The vorticity at which a superconducting ring nucleates in a uniform field

The linearized Ginzburg–Landau operator H = (−i∇ − A)² acts on the continuum ring 1/2 < r < 1, with ∂ψ/∂r = 0 at r = 1/2 and ∂ψ/∂r = 0 at r = 1. The field is B = 4, in the hole too, plus a line of 2/3 flux quanta at the centre, so A_φ = (2/3)/r + 2r. Which angular factor e^(imφ) has the lowest level E, and what is E?

Bounds are rounded outwards (lower ones down, upper ones up). Gaps come from the printed numbers.

The enclosed flux is Φ = 2/3 + 2r² quanta, and sector m has the potential (m − Φ)²/r². Since 7/6 ≤ Φ ≤ 8/3, any m < 1 or m > 3 has a higher potential everywhere than the nearer of those two, and can't be lowest. Put r = 1/2 + ½x and call the radial function f(x). For f > 0 obeying the boundary conditions, a sector's lowest level lies within the range of Hf/f (Barta). When its numerator and denominator are expanded in x^j(1 − x)^(n − j), with n the larger degree, Hf/f is a weighted mean of the ratios of their coefficients. Numerical solutions suggest separating the sectors at 1.

m = 2: Hf = [−(36 + 72x + 36x²)f″ − (36 + 36x)f′ + (25 − 60x + 6x² + 36x³ + 9x⁴)f]/(9 + 18x + 9x²), with f′(1) = 0 and f′(0) = 0.
  f = 16 + 5x² − 6x³ + 2x⁴, f′ = 10x − 18x² + 8x³,
  Hf/f = (40 − 744x + 1877x² + 54x³ − 568x⁴ + 24x⁵ − 159x⁶ + 18x⁷ + 18x⁸)/(144 + 288x + 189x² + 36x³ − 45x⁴ − 18x⁵ + 18x⁶).
The ratios are 40/144 ≈ 0.28, −424/1440 ≈ −0.29, −2211/6237 ≈ −0.35, −2068/15282 ≈ −0.14, 4617/23130 ≈ 0.20, 12032/22086 ≈ 0.54, 10696/12969 ≈ 0.82, 4144/4284 ≈ 0.97, 560/612 ≈ 0.92, all below 1.

m = 1: Hf = [−(36 + 72x + 36x²)f″ − (36 + 36x)f′ + (1 + 12x + 42x² + 36x³ + 9x⁴)f]/(9 + 18x + 9x²).
  f = 15 − 3x² + 2x³, f′ = −6x + 6x²,
  Hf/f = (231 + 396x − 21x² − 142x³ + 33x⁴ − 24x⁵ + 45x⁶ + 18x⁷)/(135 + 270x + 108x² − 36x³ + 9x⁴ + 18x⁵).
The ratios are 231/135 ≈ 1.71, 2013/1215 ≈ 1.66, 7206/4563 ≈ 1.58, 13778/9279 ≈ 1.48, 15260/11070 ≈ 1.38, 9804/7794 ≈ 1.26, 3416/3024 ≈ 1.13, 536/504 ≈ 1.06, all above 1.

m = 3: Hf = [−(36 + 72x + 36x²)f″ − (36 + 36x)f′ + (121 − 132x − 30x² + 36x³ + 9x⁴)f]/(9 + 18x + 9x²).
  f = 4 + 3x² − 2x³, f′ = 6x − 6x²,
  Hf/f = (268 − 744x + 891x² + 154x³ + 210x⁴ + 168x⁵ − 45x⁶ − 18x⁷)/(36 + 72x + 63x² + 36x³ − 9x⁴ − 18x⁵).
The ratios are 268/36 ≈ 7.44, 1132/324 ≈ 3.49, 2055/1251 ≈ 1.64, 2829/2691 ≈ 1.05, 4236/3465 ≈ 1.22, 5100/2637 ≈ 1.93, 3404/1080 ≈ 3.15, 884/180 ≈ 4.91, all above 1.

So the ground state has m = 2. Polynomials fitted to flatten Hf/f about the numerical energies, checked exactly, for it and for m = 1, which lies about 0.911 higher:
degree | E ≥ | E ≤ | m = 1 level ≥ | ≤ | E's gap/splitting | seconds
3 | −0.2 | 1.8 | 1.333 | 1.414 | 2.2 | 0.01
4 | 0.21 | 0.71 | 1.351 | 1.364 | 0.55 | 0.02
6 | 0.432 | 0.463 | 1.35696 | 1.35775 | 0.034 | 0.02
8 | 0.4459 | 0.4476 | 1.3573543 | 1.3573616 | 0.0019 | 0.03
11 | 0.446734 | 0.446752 | 1.357357973 | 1.357357992 | 2.0e-5 | 0.04
15 | 0.446742936 | 0.446742965 | 1.357357982141 | 1.357357982231 | 3.2e-8 | 0.07

The candidate sectors' lowest levels are about 1.3574 (m = 1), 0.4467 (m = 2) and 2.995 (m = 3). The commutator bound H ≥ B would claim 4, which is false here: it omits a boundary term.

The lowest sector as B is scaled, with the flux line fixed:
factor | m | lower | upper
0.3 | 1 | 0.0303 | 0.0304
0.55 | 1 | 0.2275 | 0.2276
0.85 | 2 | 0.5466 | 0.5467
1 | 2 | 0.4467 | 0.4468
1.1 | 2 | 0.4414 | 0.4415
So E is lower at factor 1 than at 0.85, although the field is stronger.